Weighted clusters for the spin-1/2 ring-exchange model on the J₁–J₂ pyrochlore lattice, J = (1, 0.3), K = 0.2

Spins 1/2 sit on the infinite J₁–J₂ pyrochlore lattice. Its 3D cell has four sites (A1 to A4), and A2(0,0,1) is A2 shifted by (0,0,1) cells. Each cell's 36 bonds form two symmetry classes:
class 1, J₁ = 1: A1–A2, A1–A2(0,0,1), A1–A3, A1–A3(1,0,0), A1–A4, A1–A4(0,1,0), A2–A3(1,0,0), A2–A3(0,0,−1), A2–A4(0,1,0), A2–A4(0,0,−1), A3–A4, A3–A4(−1,1,0) (first neighbours, making a connected net)
class 2, J₂ = 0.3: A1–A2(−1,0,0), A1–A2(0,−1,0), A1–A2(1,0,1), A1–A2(0,1,1), A1–A3(0,1,0), A1–A3(0,0,−1), A1–A3(1,−1,0), A1–A3(1,0,1), A1–A4(1,0,0), A1–A4(0,0,−1), A1–A4(−1,1,0), A1–A4(0,1,1), A2–A3, A2–A3(0,1,0), A2–A3(1,0,−1), A2–A3(1,−1,−1), A2–A4, A2–A4(1,0,0), A2–A4(0,1,−1), A2–A4(−1,1,−1), A3–A4(−1,0,0), A3–A4(0,1,0), A3–A4(−1,0,−1), A3–A4(0,1,1) (second neighbours, making a connected net)
H = Σ J Sᵢ·Sⱼ + K Σ R counts each bond once, with K = 0.2 and ħ = 1. Each cell has a term R on the rings A1–A2–A3(1,0,0)–A4(0,1,0), A1–A2–A4(0,1,0)–A3(1,0,0), A1–A2(0,0,1)–A3–A4, A1–A2(0,0,1)–A4–A3, A1–A3–A2(0,0,1)–A4 and A1–A3(1,0,0)–A2–A4(0,1,0). It is the cyclic permutation of the four spins plus its inverse. Bound the ground-state energy per site, e.

Bounds are rounded outwards (lower ones down, upper ones up). Unless stated otherwise, gaps and percentages come from the printed numbers.

Let c₁, c₂ be the means of ⟨S·S⟩ over each class and r that of ⟨R⟩ over the rings. Then e = 3c₁ + 1.8 c₂ + 0.3 r. One bond has S·S = −3/4, 1/4 at total spin 0, 1, with levels −0.75, 0.25 in class 1; −0.225, 0.075 in class 2. R lies between −2 and 2. Term by term, e ≥ −3 × 0.75 − 6 × 0.225 − (3/2) × 0.4 = −4.2000.

Any state bounds e from above. These repeat a unit along the given cell vectors, perhaps with commuting or disjoint gates on top, so that interval arithmetic can evaluate them on the infinite lattice.
optimized unit | repeated by | e ≤
four unentangled spins | (1,0,0) (0,1,0) (0,0,1) | −0.4666
one 16-site cluster | (1,0,2) (1,0,0) (1,−2,0) | −0.5654
one 16-site cluster joined by four 4-site gates | (1,0,2) (1,0,0) (1,−2,0) | −0.6148

For Anderson's cluster bound, spread one cell's total couplings, 12 for c₁, 7.2 for c₂ and 1.2 for r, over the matching terms in a cluster, to make an operator W. Averaged over its symmetry copies, ⟨W⟩ = 4e in the ground state, so e ≥ λ/4 for its lowest eigenvalue λ. The weights can be tuned, and other terms added with weights that cancel over equivalent places, since neither changes that average. These are six of 50 clusters tried with tuned weights, each the best trade-off of bound and simplicity in its size range, except V, picked as a weaker contrast:
I, a class-1 tetrahedron with three of its 36 neighbours: A1, A2, A3(1,0,0), A4(0,1,0), A2(0,0,1), A2(1,0,1), A2(0,1,1)
II, a triangle with six of its 33 neighbours: A1, A2, A4, A3, A3(1,0,0), A2(0,0,1), A4(0,1,0), A2(0,−1,0), A4(0,0,−1)
III, A1 with ten of its 18 neighbours: A1, A2, A3, A4, A2(0,0,1), A3(1,0,0), A4(0,1,0), A3(0,0,−1), A4(0,0,−1), A2(−1,0,0), A2(0,−1,0)
IV, a class-1 triangle with ten of its 31 neighbours: A1, A2, A4(0,1,0), A3(1,0,0), A1(1,0,0), A4(1,0,0), A2(1,0,1), A4, A1(0,1,0), A1(0,0,−1), A2(0,0,1), A4(0,0,−1), A2(0,1,1)
V, A1 with six of its 18 neighbours and six further sites: A1, A2, A3, A4, A2(0,0,1), A3(1,0,0), A4(0,1,0), A1(1,0,0), A1(−1,0,0), A1(0,1,0), A1(0,−1,0), A1(0,0,1), A1(0,0,−1)
VI, a class-1 tetrahedron with twelve of its 36 neighbours: A1, A2, A3(1,0,0), A4(0,1,0), A3, A4, A1(1,0,0), A1(0,1,0), A1(0,0,−1), A2(0,0,1), A3(0,1,0), A3(0,0,−1), A4(1,0,0), A4(0,0,−1), A2(1,0,1), A2(0,1,1)

The table has certified lower bounds on e, with the number of free weights in brackets. The gap is from a row's best bound to the best trial state's energy, relative to 0.6898, that state's depth below the infinite-temperature energy 0.075.
cluster | sites | bonds by class | equal weights | tuned weights | added pair terms | added four-site terms | gap | seconds
I | 7 | 9+6 | −1.3563 | −0.9259 (2) | none free | none free | 45% | <0.1
II | 9 | 14+11 | −0.9836 | −0.8556 (12) | −0.8516 (14) | −0.8243 (83) | 30% | 0.7
III | 11 | 17+16 | −0.9952 | −0.8030 (18) | −0.7985 (26) | not run | 27% | 0.9
IV | 13 | 21+18 | −0.9133 | −0.7700 (8) | −0.7675 (11) | not run | 22% | 2
V | 13 | 18+18 | −1.0101 | −0.8201 (3) | −0.8144 (4) | −0.8092 (14) | 28% | 2
VI | 16 | 30+24 | −0.8181 | −0.7313 (3) | none free | not run | 17% | 18
On VI, tuned weights close 43% of the gap from −0.8181 and added pair terms none. The 11 sites of III beat the 13 of V by 0.0107.

Number the sites of IV from 1 to 13. Each row's terms share its weight evenly.
for | terms | equal weight | mean in a ground state of that W | tuned weight
c₁ | 1–2, 1–3, 2–3 | 12/7 | −0.180 | 1.11
c₁ | 1–4, 2–4, 3–4 | 12/7 | −0.061 | 3.786
c₁ | 1–8, 1–11, 2–10, 2–12, 3–9, 3–13 | 24/7 | −0.074 | 2.121
c₁ | 4–5, 4–6, 4–7 | 12/7 | −0.088 | 2.985
c₁ | 5–6, 5–7, 6–7 | 12/7 | −0.213 | 1.39
c₁ | 8–11, 9–13, 10–12 | 12/7 | −0.504 | 0.608
c₂ | 1–6, 1–7, 2–5, 2–6, 3–5, 3–7 | 2.4 | −0.166 | 1.515
c₂ | 1–12, 1–13, 2–8, 2–9, 3–10, 3–11 | 2.4 | −0.197 | 1.663
c₂ | 4–8, 4–9, 4–10, 4–11, 4–12, 4–13 | 2.4 | −0.089 | 4.022
r | 1–2–3–4, 1–2–4–3, 1–4–2–3 | 0.6 | −0.476 | 0.33
r | 5–4–7–6, 5–7–4–6, 5–7–6–4 | 0.6 | −0.396 | 0.87
Equal weights let c₁ be −0.504 on 8–11 but −0.061 on the equivalent 1–4. Tuning gives these two terms the weights 0.20 and 1.3, and both means become −0.122 in a mixture of the tuned W's lowest states. For total Sᶻ = 1/2, 3/2, 5/2, 7/2, 9/2, W's lowest levels are −3.0798, −3.0798, −3.0798, −3.0066, −2.4056, and no other sector goes below the least of them. With these rounded weights, interval Cholesky factorization proves W ≥ −3.0799, so e ≥ −0.7700.

That optimum still tells apart operators that the lattice makes equivalent. Added terms equalize the sets (a), (b) and (c) in turn.
set | added terms | mean just before its turn | weight
(a) | S·S on 1–5, 2–7, 3–6 | 0.165 | 0.671
(a) | S·S on 1–9, 1–10, 2–11, 2–13, 3–8, 3–12 | 0.145 | −0.671
(b) | S·S on 5–9, 5–10, 6–8, 6–12, 7–11, 7–13 | 0.186 | −0.46
(b) | S·S on 8–12, 9–10, 11–13 | 0.214 | 0.46
(c) | S·S on 5–8, 5–11, 6–9, 6–13, 7–10, 7–12 | 0.012 | −0.138
(c) | S·S on 8–10, 8–13, 9–11, 9–12, 10–13, 11–12 | 0.028 | 0.138
The eleven earlier weights are now 0.967, 3.518, 1.92, 3.303, 1.886, 0.406, 1.807, 1.548, 3.845, 0.309, 0.891. With this rounding, W ≥ −3.0700, so e ≥ −0.7675, a gain of 0.0025. With unrounded weights, the three steps bring 39%, 49% and 11% of the gain (99% in all, owing to rounding).

The best lower bound is the table's entry for VI with tuned weights, whose certificate isn't printed. So −0.7313 ≤ e ≤ −0.6148, which is 0.1482 to 0.2647 below the unentangled state's −0.4666.
uncertified mean | optimum of cluster VI | best trial state | difference × coefficient in e
c₁ | −0.1349 | −0.1301 | 0.0144
c₂ | −0.1101 | −0.0659 | 0.0796
r | −0.4272 | −0.3534 | 0.0221
The last column adds up to 0.1161, which differs from cluster VI's gap of 0.1165 owing to rounding.

Retuning cluster IV, without added terms, at other values of K gives these bounds, beside its uncertified means:
K | e ≥ | c₁ | c₂ | r
−0.4 | −0.7776 | 0.02 | −0.23 | 0.69
−0.2 | −0.6391 | −0.08 | −0.18 | 0.20
0 | −0.6516 | −0.15 | −0.12 | −0.28
0.4 | −0.9279 | −0.11 | −0.15 | −0.55
0.6 | −1.0987 | −0.10 | −0.15 | −0.59
1 | −1.4668 | −0.09 | −0.14 | −0.63
Used as a trial state at another K, the original ground state has energy e + (1.5 r)(K − 0.2), which can't be below that row's bound. Since e ≤ −0.6148, K = 1 gives r ≥ (−1.4668 + 0.6148)/1.2 ≥ −0.710 and K = −0.2 gives r ≤ (−0.6391 + 0.6148)/(−0.6) ≤ 0.041.